Five strictly correlated electrons in a super-Gaussian dot with a super-Gaussian core

In the continuous plane, five electrons have a density ρ that is the sum of a part ∝ exp(−r³), holding 1.5, and a part ∝ exp(−r³/125), holding 3.5. Pairs at distance d repel with w = 1/√(d² + 1). V is the least mean repulsion of any plan, a joint distribution of the 5 positions with density ρ.

Bounds on V are rounded outwards (lower ones down, upper ones up), and percentages come from the printed numbers unless stated otherwise.

A first bound uses only ∫r²ρ ≈ 1.5·0.659 + 3.5·16.5 ≈ 58.7. As Σ_{i<j} d² = 5Σ|r_i|² − |Σr_i|², the mean d² of the 10 pairs is at most (1/2)·58.7 ≈ 29.4, and since w is falling and convex in d², V is at least 10 times w at that d²: V ≥ 1.81.

Upper bounds. The mean number N(r) within r is 1, 2, … at r = 0.813, 1.82, 3.29, 4.65. Cut ρ into 2000 thin annuli of equal weight, deal them into 400 equally likely configurations, optimize each one's angles and rotate it at random. Placing electrons at N(r) = t, 1 + t, 2 + t, … for 0 < t < 1 gives V ≤ 2.4795, the zigzag t, 2 − t, 2 + t, 4 − t, 4 + t gives 2.4464, and annealing the deal gives 2.4438 (4 s).

Lower bounds. Suppose w ≥ g = u(r) + u(r′) + Σ_{l≤L} K_l(r, r′) cos lθ at all radii and mutual angles θ, where each kernel K_l is positive semidefinite. Summed over all pairs and self-pairs, its term is a sum of squared multipole moments, which average at least those of ρ (zero for l > 0). So V ≥ 4∫ρu + ½∬ρρK₀ − ½Σ∫ρK_l(r, r). A semidefinite program finds g in 18 radial splines, and interval arithmetic checks it everywhere, lowering it slightly where needed. Gaps to the best plan are relative to its repulsion:
L | unknowns | V ≥ | gap | time | g at r = r′ = 2.6
0 | 171 | 2.1645 | 11% | 6 s | 0.189
1 | 342 | 2.4205 | 0.95% | 7 s | 0.254 + 0.074 cos θ
2 | 513 | 2.4386 | 0.21% | 10 s | 0.274 + 0.100 cos θ + 0.015 cos 2θ
3 | 684 | 2.4387 | 0.21% | 12 s | 0.275 + 0.101 cos θ + 0.015 cos 2θ
4 | 855 | 2.4389 | 0.20% | 13 s | 0.275 + 0.101 cos θ + 0.015 cos 2θ
Terms of g under 0.0005 in size are left out.

So 2.4389 ≤ V ≤ 2.4438. What follows is uncertified. In the best plan, multipole fluctuations account for 5% of the unrounded gap (l = 0), 20% (l = 1), 10% (l = 2), 3% (l = 3) and 6% (l = 4). The rest is any other l, w − g on the plan's pairs, and discretization.

The bound's derivative approximates the Kantorovich potential v = δV/δρ; a trap −v would balance the repulsion. The last three columns are averages over the best plan, for an electron at r and for the count within r:
r | N(r) | ρ | v − v(6.5) | outward force | distance to nearest neighbour | count's variance
0.33 | 0.20 | 0.56 | 1.13 | 0.16 | 1.8 | 0.16
0.6 | 0.61 | 0.48 | 1.08 | 0.22 | 1.6 | 0.24
0.85 | 1.07 | 0.34 | 1.01 | 0.26 | 1.6 | 0.09
1.2 | 1.58 | 0.14 | 0.912 | 0.29 | 1.7 | 0.24
1.9 | 2.05 | 0.047 | 0.709 | 0.28 | 2.0 | 0.07
2.6 | 2.49 | 0.043 | 0.532 | 0.23 | 2.8 | 0.25
3.3 | 3.01 | 0.037 | 0.388 | 0.18 | 3.1 | 0.06
3.9 | 3.47 | 0.031 | 0.287 | 0.15 | 3.6 | 0.25
4.5 | 3.90 | 0.024 | 0.203 | 0.13 | 3.9 | 0.10
5.4 | 4.42 | 0.014 | 0.0992 | 0.10 | 4.6 | 0.26
6.5 | 4.80 | 0.0055 | 0 | 0.080 | 5.5 | 0.16

How closely the rounded series for g follow w at r = r′ = 2.6:
θ | w | L = 1 | L = 2 | L = 4
15° | 0.827 | 0.325 | 0.384 | 0.386
30° | 0.596 | 0.318 | 0.368 | 0.370
45° | 0.449 | 0.306 | 0.345 | 0.346
60° | 0.359 | 0.291 | 0.317 | 0.318
75° | 0.301 | 0.273 | 0.287 | 0.288
90° | 0.262 | 0.254 | 0.259 | 0.260
105° | 0.236 | 0.235 | 0.235 | 0.236
120° | 0.217 | 0.217 | 0.217 | 0.217
150° | 0.195 | 0.190 | 0.195 | 0.195
180° | 0.189 | 0.180 | 0.189 | 0.189

Each program's dual is a relaxed pair distribution. In any plan 5 + 2⟨Σ_{i<j} cos lθ⟩ is a mean square, but these distributions need to keep it nonnegative only for l ≤ L:
l | L = 1 | L = 2 | L = 4 | plan
1 | 0.5 | 0.2 | 0.2 | 0.2
2 | −8 | 2.0 | 2.1 | 2.4
3 | 11 | 3 | 5 | 9
4 | 10 | 11 | 11 | 7
5 | 1.3 | −5 | −0.2 | 1.1
6 | 5 | 9 | 9 | 9

Some of the plan's configurations, as radii and angles from the outermost, with their repulsion before rounding:
6.0 at 0°, 3.7 at 163°, 2.3 at 276°, 1.6 at 58°, 0.24 at 201°: repulsion 2.48
6.5 at 0°, 3.9 at 147°, 2.3 at 269°, 1.3 at 36°, 0.41 at 181°: repulsion 2.43
4.9 at 0°, 4.4 at 106°, 2.6 at 209°, 1.2 at 307°, 0.54 at 102°: repulsion 2.47
4.7 at 0°, 4.6 at 109°, 2.7 at 256°, 1.0 at 162°, 0.65 at 3°: repulsion 2.46
5.1 at 0°, 4.0 at 113°, 3.0 at 250°, 0.83 at 359°, 0.76 at 167°: repulsion 2.44